Random isotopes in a harmonic sodalite net: the zero-point energy

Atoms of mass 1 on the infinite sodalite net (the corners and edges of space-filling truncated octahedra) have one displacement x each. A site has 4 neighbours. A bond costs ½K(x_i − x_j)², with K = 1, and each site has a tether 2x². Independently, with probability 1/4, each atom has its mass multiplied by 2.
Bound the quantum ground-state energy per atom, e, with ħ = 1.

Bounds and ranges, including those in percent, are rounded outwards (lower ends down, upper ends up). Gaps and other percentages come from the printed bounds.

Let ξ = 1 or 1/2 be the factor on an atom's inverse mass, so that ξ_k = ⟨ξᵏ⟩ = 7/8, 13/16, 25/32, 49/64, 97/128. With D the force-constant matrix in mass-weighted coordinates, e = ½ tr √D per atom. This is 1.402694 to 1.402695 if every ξ = 1, and 0.991854 to 0.991855 if every ξ = 1/2. It is jointly concave in the ξ's and, as a trace norm, jointly convex in their square roots. By Jensen's inequality, the uniform crystal with ξ = 7/8 gives e ≤ 1.3122, and that with ξ = 0.8589 ≤ ⟨√ξ⟩² gives e ≥ 1.2999. The latter is also the energy of two pure domains, up to rounding.

At most μ₀ = 1 mode per atom can have ω > 0. The moments μ_k = tr Dᵏ per atom are sums over closed walks on the atoms. Staying has the weight 8/m, and stepping along a bond −K/m. Using one atom j times brings a factor ξ_j:
μ₁ = 8ξ₁ = 7
μ₂ = 64ξ₂ + 4ξ₁² = 881/16
μ₃ = 512ξ₃ + 96ξ₁ξ₂ = 1873/4
μ₄ = 4096ξ₄ + 1024ξ₁ξ₃ + 516ξ₂² + 24ξ₁²ξ₂ + 4ξ₁⁴ = 4294569/1024
μ₅ = 32768ξ₅ + 10240ξ₁ξ₄ + 10400ξ₂ξ₃ + 480ξ₁²ξ₃ + 480ξ₁ξ₂² + 160ξ₁³ξ₂ = 9969927/256

Now 2e sums ω over the modes, and μ_k sums ω²ᵏ. By Hölder's inequality, e ≤ ½√(μ₀μ₁) ≤ 1.3229 and e ≥ ½√(μ₁³/μ₂) ≥ 1.2479. Polynomials that are nonnegative for ω ≥ 0 and have no odd power beyond ω, summed over the modes, do better:
(ω − 2)²(ω − 3)²(ω² + 10ω + 31) = ω⁶ − 32ω⁴ + 583ω² − 1500ω + 1116 ≥ 0, so 3000e ≤ 1116μ₀ + 583μ₁ − 32μ₂ + μ₃, or e ≤ 1.3011.
ω(ω − 2)²(ω − 3)²(31ω³ + 310ω² + 1111ω + 1500) = 31ω⁸ − 842ω⁶ + 8623ω⁴ − 50004ω² + 54000ω ≥ 0, so 108000e ≥ 50004μ₁ − 8623μ₂ + 842μ₃ − 31μ₄, or e ≥ 1.2914.

Such polynomials with n double roots need the moments up to μ_2n, and the best roots are Gauss nodes. The moments are exact, from an expansion in the fluctuations of ξ with the listed number of terms.
n | μ_2n/μ_(2n−1) | terms | e ≥ | e ≤ | gap/upper bound | seconds from n − 1 to n
2 | 8.96 | 225 | 1.2946 | 1.3010 | 0.49% | 0.003
3 | 9.54 | 1371 | 1.29962 | 1.30015 | 0.041% | 0.005
4 | 9.90 | 7796 | 1.300045 | 1.300100 | 0.0042% | 0.02
5 | 10.2 | 42662 | 1.300089 | 1.300097 | 0.00062% | 0.09
In all, 1.300089 ≤ e ≤ 1.300097.

The random mixture lies 0.008% to 0.009% above two pure domains, so zero-point motion strictly favours demixing. At other probabilities, with n = 6:
probability | μ₁ | μ₂ | e ≥ | e ≤ | excess over domains
0.1 | 7.6 | 62.81 | 1.361663 | 1.361665 | 0.003% to 0.005%
0.5 | 6 | 42.25 | 1.197421 | 1.197423 | 0.012% to 0.013%
0.75 | 5 | 29.5625 | 1.094674 | 1.094676 | 0.009% to 0.011%
0.9 | 4.4 | 22.01 | 1.032990 | 1.032992 | 0.004% to 0.006%